Two electrons in an elliptic quantum dot in a magnetic field

Two electrons in a trap with frequencies 1 and 1.2, and a magnetic field of cyclotron frequency 1.5, have the relative Hamiltonian H = p² + ¼[1.5625x² + 2.0025y²] − 0.75L + λ/r on ℝ², in oscillator units, with λ = 9 and L the angular momentum. E₁ ≤ E₂ ≤ … are its singlet levels that are even under inversion.

Bounds, including ρ, are rounded outwards (lower ones down, upper ones up), and the starting bound on E₁₃ is lowered by a further 0.001. Gaps come from the printed numbers.

At λ = 0 the modes have frequencies ½[√(2.2² + 1.5²) ∓ √(0.2² + 1.5²)], so the levels 0.5747154(i + ½) + 2.0879900(j + ½), with i + j even, begin with 1.3314 at (0, 0), 2.4808 at (2, 0), 3.6302 at (4, 0), 3.9941 at (1, 1), 4.7796 at (6, 0), 5.1435 at (3, 1), 5.5073 at (0, 2), 5.9291 at (8, 0), 6.2929 at (5, 1), 6.6568 at (2, 2), 7.0785 at (10, 0), 7.4424 at (7, 1) and 7.8062 at (4, 2). The tangent 9/r ≥ 13.5/2.63 − 4.5r²/2.63³ takes 0.98948 off each squared trap frequency, leaving modes 0.04183 and 1.64599. So E₁ ≥ 5.976 from 5.13308 + 0.5 × 0.04183 + 0.5 × 1.64599 and E₂ ≥ 6.060 from 5.13308 + 2.5 × 0.04183 + 0.5 × 1.64599.

Trial functions are rᵏ exp(ilθ) exp(−0.325r²), with θ the angle from the x axis and |l| ≤ k ≤ D, where the two lowest powers of l = 0 enter only as 1 + λr to keep ⟨H²⟩ finite. H sends rᵏ to (l² − k²)rᵏ⁻² + λrᵏ⁻¹ + (1.3k + 1.3 − 0.75l)rᵏ + (0.078125 − 0.11 cos²θ)rᵏ⁺², and between l = −2, 0 and 2, cos²θ has diagonal 1/2, 1/2, 1/2 and couplings 1/4 and 1/4.

Levels rise with λ, and if Eₙ₊₁ ≥ ρ, a state with mean η < ρ and variance σ² proves Eₙ ≥ η − σ²/(ρ − η). So start from E₁₃ ≥ 7.805, and raise λ while the Ritz value of E₁₂ (D = 28) stays under that.
λ | Ritz values just below η | η − σ²/(ρ − η) | from here on
0.75 | 6.14, 6.57, 7.27, 7.30 | 7.6784 − (5.5×10⁻¹⁸)/(7.805 − 7.6784) | E₁₂ ≥ 7.678
1 | 6.05, 6.21, 6.67, 7.33 | 7.4931 − (5.1×10⁻²³)/(7.678 − 7.4931) | E₁₁ ≥ 7.493
1.5 | 5.90, 6.31, 6.35, 6.85 | 7.4598 − (1.4×10⁻¹⁴)/(7.493 − 7.4598) | E₁₀ ≥ 7.459
3 | 6.36, 6.69, 6.77, 7.07 | 7.4078 − (4.2×10⁻²⁰)/(7.459 − 7.4078) | E₉ ≥ 7.407
3.5 | 5.91, 6.62, 6.91, 6.96 | 7.3161 − (3.4×10⁻²³)/(7.407 − 7.3161) | E₈ ≥ 7.316
3.75 | 5.08, 5.98, 6.75, 6.98 | 7.10004 − (3.26×10⁻²²)/(7.316 − 7.10004) | E₇ ≥ 7.1
4 | 4.80, 5.17, 6.06, 6.87 | 7.0528 − (5.4×10⁻¹⁷)/(7.1 − 7.0528) | E₆ ≥ 7.052
4.25 | 4.54, 4.95, 5.27, 6.14 | 6.9873 − (4.5×10⁻²²)/(7.052 − 6.9873) | E₅ ≥ 6.987
6.75 | 5.64, 6.17, 6.34 | 6.9234 − (3.5×10⁻¹⁹)/(6.987 − 6.9234) | E₄ ≥ 6.923
7.75 | 6.05, 6.53 | 6.8286 − (5.8×10⁻²²)/(6.923 − 6.8286) | E₃ ≥ 6.828
8.5 | 6.35 | 6.8066 − (4.2×10⁻²¹)/(6.828 − 6.8066) | E₂ ≥ 6.806

At λ = 9, take ρ = 6.806. The same inequality, Temple's, now bounds E₁ from the unrounded η and σ². E₁'s gap is relative to its Coulomb shift 5.21.
D | functions | E₁ | σ² for E₁ | gap | time
4 | 12 | [6.01, 6.60] | 0.12 | 11% | 10 ms
6 | 24 | [6.510, 6.548] | 0.0096 | 0.73% | 20 ms
8 | 40 | [6.5426, 6.5442] | 0.00039 | 0.031% | 20 ms
12 | 84 | [6.54405140, 6.54405222] | 2.1×10⁻⁷ | 1.6×10⁻⁵% | 50 ms
16 | 144 | [6.544052172, 6.544052173] | 5.3×10⁻¹¹ | 1.9×10⁻⁸% | 70 ms
Neither 2.4808 nor 6.060 could have served as Temple's ρ for E₁. E₁'s trial state has weights 0.0001, 0.0341, 0.7048, 0.2420, 0.0182, 0.0007 in l = −2, 0, 2, 4, 6, 8, and under 0.0001 in each other l.